44 spin-polarized electrons in a three-dimensional parabolic dot

N = 44 spin-polarized electrons have H = Σ½(pᵢ² + rᵢ²) + ΣV(rᵢⱼ) on ℝ³, in oscillator units, with V = 1/r for each of 946 pair distances r. This is Hooke's atom with ω = 1 in atomic units. E is the ground-state energy.

Bounds are rounded outwards (lower ones down, upper ones up), and the constants in the tangent and Onsager bounds in the safe direction. Gaps come from the printed numbers.

Filling shells gives 1 × 1.5 + 3 × 2.5 + 6 × 3.5 + 10 × 4.5 + 15 × 5.5 + 9 × 6.5 = 216 for V = 0, of which 214.5 is internal. Keeping fractions x of the internal kinetic energy and y of the trap leaves 214.5√(xy).

Tangent: convexity in r² gives 1/r ≥ 3/(2 × 4.1) − r²/(2 × 4.1³). Over 946 pairs that uses 44 × 1/4.1³ ≤ 0.638413 of the trap, so E ≥ 1.5 + 214.5√0.361587 + 1419/4.1, at least 476.58.

Pairs: give them 0.05 of the kinetic energy and 0.67 of the trap, as 0.1p²/44 + 0.67r²/88 + 1/r each. Its levels are certified to be at least 0.3793 in odd states. So E ≥ 1.5 + 214.5√(0.95 × 0.33) + 946 × 0.3793 ≥ 480.41. Giving them everything, as Hall and Post do, yields 448.39.

Onsager: centre a countercharge 44 on the centre of mass, ρ = 0, filling a ball of radius 4. Its potential is at least 66(1 − ρ²/48)/4, and its self-energy is 1161.6/4. Spreading each electron in a ball of radius 4/∛44 costs at most 0.9∛44/4. As field energy is positive, ΣV + 0.68750 × ½Σρᵢ² ≥ 1 × (435.600 − 34.951) up to rounding, so E ≥ 1.5 + 214.5√0.31250 + 400.649, at least 522.05.

From above, average the C(21, 9) determinants of least quanta at internal frequency Ω. By relative quanta q, with 1/r in units of √(Ω/2π):
q | pairs | ⟨1/r⟩ | product
1 | 32703/128 | 4/3 | 340.656
3 | 10745/32 | 1 | 335.781
5 | 15309/64 | 5/6 | 199.336
7 | 3177/32 | 35/48 | 72.393
9 | 2079/128 | 21/32 | 10.659
The sum is 958.825, so the energy is 1.5 + 107.25(Ω + 1/Ω) + 382.516√Ω, and Ω = 0.54 gives E ≤ 539.12.

Relative to the shift 539.12 − 216, the gaps are 19% for the tangent, 18% for pairs and 5.3% for Onsager, so 522.05 ≤ E ≤ 539.12.

For other N:
N | free | tangent point | tangent bound | radius | Onsager | Ω | upper
22 | 86 | 3.45 | 159.50 | 3.35 | 169.39 | 0.63 | 176.45
43 | 209.5 | 4.05 | 459.47 | 3.95 | 502.82 | 0.54 | 519.42
45 | 222.5 | 4.1 | 493.89 | 4 | 541.52 | 0.54 | 559.08
88 | 538 | 4.9 | 1442.66 | 4.8 | 1622.59 | 0.45 | 1662.49